Self-gravitating matter in 3D: 18 fermions (13 up, 5 down)

In the 3D continuum, with ħ = G = m = 1, 18 fermions (13 up, 5 down) have H = Σ pᵢ²/2 − Σ 1/rᵢⱼ, with 153 pairs. Bound the lowest energy E at zero total momentum.

Final and intermediate bounds are rounded outwards (lower ones down, upper ones up). Gaps come from the printed bounds.

1. Pairs. Since Σ pᵢ² = Σ (pᵢ − pⱼ)²/18, H is 1/9 of a sum over pairs of −∇² − 9/r, whose lowest even and odd levels are −81/4 and −81/16. Ignoring the Pauli principle, E ≥ −17·(81/4) = −1377/4 ≥ −344.3.
The swaps of internal states sum to at least the total content (column − row) of the Young diagram with rows 13, 5, which is 78 + 5 = 83. So on average at least 118 pairs are odd in space, and E ≥ −(1/9)(35·(81/4) + 118·(81/16)) = −1161/8 ≥ −145.2.

2. Each particle as a nucleus. Following Lévy-Leblond, H = Σᵢ Σⱼ (pⱼ²/34 − 1/(2rᵢⱼ)) over j ≠ i. For each i the other 17 are independent fermions with levels −17/(8n²), where n = 1, 2, 3, … has 1, 4, 9, … orbitals.
For 13 choices of i they fill the shells as 2, 8, 7, and Σ 1/n² = 2 + 8/4 + 7/9 = 43/9.
For five choices of i they fill the shells as 2, 7, 8, and Σ 1/n² = 2 + 7/4 + 8/9 = 167/36.
So E ≥ −(17/8)·(13·(43/9) + 5·(167/36)) = −52207/288 ≥ −181.3.

3. A determinant. Fill the unit oscillator's orbitals, labelled by Cartesian quanta: (0,0,0) (1,0,0) (0,1,0) (0,0,1) (2,0,0) (1,1,0) (1,0,1) (0,2,0) (0,1,1) (0,0,2) (3,0,0) (0,3,0) (0,0,3) for spin up; (0,0,0) (1,0,0) (0,1,0) (0,0,1) (2,0,0) for spin down. The pair distribution follows from the form factors ⟨a|e^(ik·r)|b⟩, quoted without e^(−x/2), where x = k²/2. Each mode contributes the Laguerre polynomial Lₙ(y) on the diagonal, and the squared modulus (m!/n!)y^(n−m)[Lₘ^(n−m)(y)]² between m < n quanta, with y half the square of that component of k.
Averaged over directions, the square of the diagonal form factors' sum is 324 − 348x + 147.8x² − 3331x³/105 + 4703x⁴/1260 − 47x⁵/198 + 241x⁶/36036.
Exchange removes the sum of all squared moduli, 13 + 6.8x² − 62x³/35 + 13x⁴/21 − 5x⁵/77 + 241x⁶/36036 (spin up) and 5 + 1.4x² − 3x³/35 + x⁴/36 (spin down).
Halving the rest, Σ⟨e^(ik·rᵢⱼ)⟩ = (153 − 174x + 69.8x² − 224x³/15 + 54x⁴/35 − 239x⁵/2772)e^(−x). By Fourier transformation, xʲe^(−x) adds to ⟨rˢ⟩ the Gaussian's value times (−s/2)(1 − s/2)…(j − 1 − s/2).
In Σ⟨1/rᵢⱼ⟩ the powers of x count as 1, 1/2, 3/4, 15/8, … times √(2/π), which gives (153 − 87 + 52.35 − 28 + 81/8 − 3585/1408)·√(2/π) ≥ 78.135.
No particle can lose a quantum, so the centre of mass is in its ground state, and the relative motion has the oscillator energy 29 + 51/2 = 109/2, half of it kinetic.
The best dilation gives E ≤ −78.135²/109 ≤ −56.0. Jensen's inequality with Σ⟨rᵢⱼ²⟩ = 981 would have given only −153³/(981·109) ≤ −33.4.

Result: −145.2 ≤ E ≤ −56.0. Relative to the trial state's total binding, 56.0, the gaps are 515% (pairs), 159% (even and odd pairs) and 224% (Lévy-Leblond). As bosons in one Gaussian, the 18 would reach −(153·√(2/π))²/51 ≤ −292.2, so the Pauli principle costs at least 147.

Second case. With ħ = G = m = 1, 18 fermions (12 up, 6 down) have H = Σ pᵢ²/2 − Σ 1/rᵢⱼ, with 153 pairs.

1. Pairs. Since Σ pᵢ² = Σ (pᵢ − pⱼ)²/18, H is 1/9 of a sum over pairs of −∇² − 9/r, whose lowest even and odd levels are −81/4 and −81/16. Ignoring the Pauli principle, E ≥ −17·(81/4) = −1377/4 ≥ −344.3.
The swaps of internal states sum to at least the total content (column − row) of the Young diagram with rows 12, 6, which is 66 + 9 = 75. So on average at least 114 pairs are odd in space, and E ≥ −(1/9)(39·(81/4) + 114·(81/16)) = −1215/8 ≥ −151.9.

2. Each particle as a nucleus. Following Lévy-Leblond, H = Σᵢ Σⱼ (pⱼ²/34 − 1/(2rᵢⱼ)) over j ≠ i. For each i the other 17 are independent fermions with levels −17/(8n²), where n = 1, 2, 3, … has 1, 4, 9, … orbitals.
For 18 choices of i they fill the shells as 2, 8, 7, and Σ 1/n² = 2 + 8/4 + 7/9 = 43/9.
So E ≥ −(17/8)·(18·(43/9)) = −731/4 ≥ −182.8.

3. A determinant. Fill the unit oscillator's orbitals, labelled by Cartesian quanta: (0,0,0) (1,0,0) (0,1,0) (0,0,1) (2,0,0) (1,1,0) (1,0,1) (0,2,0) (0,1,1) (0,0,2) (3,0,0) (0,3,0) for spin up; (0,0,0) (1,0,0) (0,1,0) (0,0,1) (2,0,0) (0,2,0) for spin down.
Averaged over directions, the square of the diagonal form factors' sum is 324 − 336x + 2042x²/15 − 2888x³/105 + 11377x⁴/3780 − 11x⁵/63 + 118x⁶/27027.
Exchange removes the sum of all squared moduli, 12 + 6.2x² − 53x³/35 + 125x⁴/252 − 10x⁵/231 + 118x⁶/27027 (spin up) and 6 + 1.8x² − 6x³/35 + 19x⁴/315 (spin down).
Halving the rest, Σ⟨e^(ik·rᵢⱼ)⟩ = (153 − 168x + 961x²/15 − 2711x³/210 + 4637x⁴/3780 − 13x⁵/198)e^(−x).
In Σ⟨1/rᵢⱼ⟩ the powers of x count as 1, 1/2, 3/4, 15/8, … times √(2/π), which gives (153 − 84 + 48.05 − 2711/112 + 4637/576 − 1365/704)·√(2/π) ≥ 78.955.
No particle can lose a quantum, so the centre of mass is in its ground state, and the relative motion has the oscillator energy 28 + 51/2 = 107/2, half of it kinetic.
The best dilation gives E ≤ −78.955²/107 ≤ −58.2. Jensen's inequality with Σ⟨rᵢⱼ²⟩ = 963 would have given only −153³/(963·107) ≤ −34.7.

Result: −151.9 ≤ E ≤ −58.2. Relative to the trial state's total binding, 58.2, the gaps are 492% (pairs), 161% (even and odd pairs) and 214% (Lévy-Leblond). As bosons in one Gaussian, the 18 would reach −(153·√(2/π))²/51 ≤ −292.2, so the Pauli principle costs at least 140.3.

Third case. With ħ = G = m = 1, 18 fermions (11 up, 7 down) have H = Σ pᵢ²/2 − Σ 1/rᵢⱼ, with 153 pairs.

1. Pairs. Since Σ pᵢ² = Σ (pᵢ − pⱼ)²/18, H is 1/9 of a sum over pairs of −∇² − 9/r, whose lowest even and odd levels are −81/4 and −81/16. Ignoring the Pauli principle, E ≥ −17·(81/4) = −1377/4 ≥ −344.3.
The swaps of internal states sum to at least the total content (column − row) of the Young diagram with rows 11, 7, which is 55 + 14 = 69. So on average at least 111 pairs are odd in space, and E ≥ −(1/9)(42·(81/4) + 111·(81/16)) = −2511/16 ≥ −157.0.

2. Each particle as a nucleus. As in the last case.

3. A determinant. Fill the unit oscillator's orbitals, labelled by Cartesian quanta: (0,0,0) (1,0,0) (0,1,0) (0,0,1) (2,0,0) (1,1,0) (1,0,1) (0,2,0) (0,1,1) (0,0,2) (3,0,0) for spin up; (0,0,0) (1,0,0) (0,1,0) (0,0,1) (2,0,0) (1,1,0) (0,2,0) for spin down.
Averaged over directions, the square of the diagonal form factors' sum is 324 − 324x + 121.8x² − 754x³/35 + 121x⁴/63 − 184x⁵/2079 + x⁶/468.
Exchange removes the sum of all squared moduli, 11 + 5.6x² − 44x³/35 + 47x⁴/126 − 5x⁵/231 + x⁶/468 (spin up) and 7 + 2.6x² − 8x³/21 + 32x⁴/315 (spin down).
Halving the rest, Σ⟨e^(ik·rᵢⱼ)⟩ = (153 − 162x + 56.8x² − 209x³/21 + 911x⁴/1260 − 139x⁵/4158)e^(−x).
In Σ⟨1/rᵢⱼ⟩ the powers of x count as 1, 1/2, 3/4, 15/8, … times √(2/π), which gives (153 − 81 + 42.6 − 1045/56 + 911/192 − 695/704)·√(2/π) ≥ 79.546.
No particle can lose a quantum, so the centre of mass is in its ground state, and the relative motion has the oscillator energy 27 + 51/2 = 105/2, half of it kinetic.
The best dilation gives E ≤ −79.546²/105 ≤ −60.2. Jensen's inequality with Σ⟨rᵢⱼ²⟩ = 945 would have given only −153³/(945·105) ≤ −36.0.

Result: −157.0 ≤ E ≤ −60.2. Relative to the trial state's total binding, 60.2, the gaps are 472% (pairs), 161% (even and odd pairs) and 204% (Lévy-Leblond). As bosons in one Gaussian, the 18 would reach −(153·√(2/π))²/51 ≤ −292.2, so the Pauli principle costs at least 135.2.